An off-centre donor in a flat parabolic dot

The confinement has ω_x = 1 and ω_y = 1. In effective atomic units and without spin, H = ½p² + ½(x − 0.5)² + ½y² − 1/r. Enclose E, the lowest level with even parity under y → −y, in the 2D continuum.

Bounds, including intermediate ones, are rounded outwards (lower ones down, upper ones up), and each ε up to which W ≥ 0 is proved is rounded down. Gaps and percentages come from the printed numbers.

Expanded, H = H₀ − 1/r with H₀ = ½p² + ½r² − ½x + 0.125. Its normal modes have Ω = 1 along x; Ω = 1 along y. So its spectrum in the sector starts at E₀ = 1.

Dropping the harmonic terms leaves the Coulomb level n = 1/2, so E ≥ −2. Giving 0.47p² to the attraction puts its level n = 1/2 at −2/0.94. Then H₀ − 0.47p² starts at 1·√0.06 ≥ 0.244. Together, E ≥ −1.884. From above, the trial function e^(−λr) with n, abs(m) = 1/2, 0 has ⟨H⟩ = 0.5λ² − 2λ + 0.125 + 0.75/λ², and λ = 2.2 gives E ≤ −1.700.

To prove E ≥ ε, show that H − ε has no negative eigenvalue. For a share t of the kinetic energy, write H − ε = [t(p² + λ²)/2 − 1/r] + W. The bracket is diagonal in the Sturmians, which are Coulomb functions with the common exponent λ and ⟨1/r⟩ = 1. Its entries are tλn − 1, with n = radial nodes + |m| + ½, so only the first few are negative. If W ≥ 0, then W ≥ WP(PWP)⁻¹PW for any projector P (Aronszajn), and with P on a few Sturmians that leaves a finite matrix. For one function φ, with w = ⟨s, Wφ⟩ on each Sturmian s, the determinant changes sign, so that one negative eigenvalue is lifted, if ⟨φ, Wφ⟩ + Σw²/(tλn − 1) < 0. Sturmians left out of a table have w = 0.

Take t = 0.72, λ = 2.5 and ε = −1.73. Then H₀ − 0.36p² starts at 1·√0.28 ≥ 0.52915. That is at least ε + tλ²/2 = 0.52, so W ≥ 0. For the single Sturmian φ with n, abs(m) = 1/2, 0,
  Wφ = [0.35/r − 1.27 + ½r² − ½x]φ.
The table has each operator's element between s and φ at λ = 1. By scaling, w is their sum with the weights −1.27/2.5 = −0.508, 0.5/2.5³ = 0.032 and −0.5/2.5² = −0.08, plus 0.35 for s = φ.
s (n, abs(m)) | overlap | r² | x | w | tλn − 1 | w²/(tλn − 1)
1/2, 0 | 1/2 | 3/4 | 0 | 0.1200 | −0.1 | −0.1440
3/2, 0 | −1/2 | −9/4 | 0 | 0.1820 | 1.7 | 0.01948
3/2, 1 | 0 | 0 | 3/4 | −0.06000 | 1.7 | 0.002118
5/2, 0 | 0 | 9/4 | 0 | 0.07200 | 3.5 | 0.001481
5/2, 1 | 0 | 0 | −√3/4 | 0.03464 | 3.5 | 3.4e-4
7/2, 0 | 0 | −3/4 | 0 | −0.02400 | 5.3 | 1.1e-4
The last column and ⟨φ, Wφ⟩ = 0.1200 add up to −4.7e-4 < 0. That lifts the bracket's only negative entry, so E ≥ −1.73.

Now P takes all Sturmians with n ≤ N. The upper bound is Rayleigh–Ritz's in the same shells, with its own λ, and both are checked in interval arithmetic.
N | functions | λ | t | lower | upper | gap/binding | seconds, given λ
1/2 | 1 | 2.3 | 0.815 | −1.7260 | −1.700 | 0.0095 | 0.03
3/2 | 3 | 1.9 | 0.994 | −1.72398 | −1.7207 | 0.0012 | 0.03
5/2 | 6 | 2.4 | 0.766 | −1.723388 | −1.72264 | 2.7e-4 | 0.04
9/2 | 15 | 2.4 | 0.7662 | −1.7233119 | −1.723291 | 7.7e-6 | 0.05
13/2 | 28 | 3 | 0.5345 | −1.72330511 | −1.72330442 | 2.5e-7 | 0.06
The binding energy obeys 2.72330442 ≤ E₀ − E ≤ 2.72330511, and relative gaps use its lower end. The earlier lower bounds fall short of the best upper one by 10% (free atom), 5.9% (shared kinetic energy) and 0.25% (one-function projection). For a host like CdTe (mass 0.1, permittivity 10) the energy unit is 27.2 meV, so this level lies about 74.1 meV below E₀.

Perturbation theory from −2 adds 0.3125 at first order, and −0.03882 (|m| = 0) and −21/1024 (|m| = 1) at second order. Its total, −1.7468, is below the best lower bound by 0.86% of the binding energy.

At N = 5/2 and λ = 2.4, a small t leaves more Sturmians with tλn < 1, and a large t makes W ≥ 0 fail sooner:
t | 1/(tλ) | W ≥ 0 is proved up to ε = | lower
0.08 | 5.21 | 0.728 | none found
0.2 | 2.08 | 0.318 | −1.7318
0.4 | 1.04 | −0.378 | −1.7253
0.766 | 0.544 | −1.723 | −1.723388
0.88 | 0.473 | −2.188 | −2.189

The best Ritz function's moments (uncertified), with the first trial's in brackets, are ⟨1/r⟩ ≈ 4.23 (4.40), ⟨x²⟩ ≈ 0.155 (0.155), ⟨y²⟩ ≈ 0.149 (0.155) and ⟨x⟩ ≈ 0.0490 (0). The weights of abs(m) = 0, 1 and 2 are 0.99587, 0.00411 and 1.7e-5.

Varying the offset, which leaves E₀ the same:
offset | binding at least | at most
0.05 | 2.8348 | 2.8351
0.3 | 2.7955 | 2.7956
0.5 | 2.7233 | 2.7234
0.65 | 2.6455 | 2.6456

The sector's lowest level of H + gx is concave in g, and its slope is the mean ⟨x⟩. So the chords between lower bounds at ±g and E ≤ −1.72330442 enclose that mean.
g | lower at g | lower at −g | mean ≥ | ≤
0.1 | −1.71891521 | −1.72872580 | 0.043 | 0.055
0.01 | −1.72282018 | −1.72380034 | 0.0484 | 0.0496
0.002 | −1.72320728 | −1.72340340 | 0.04857 | 0.04949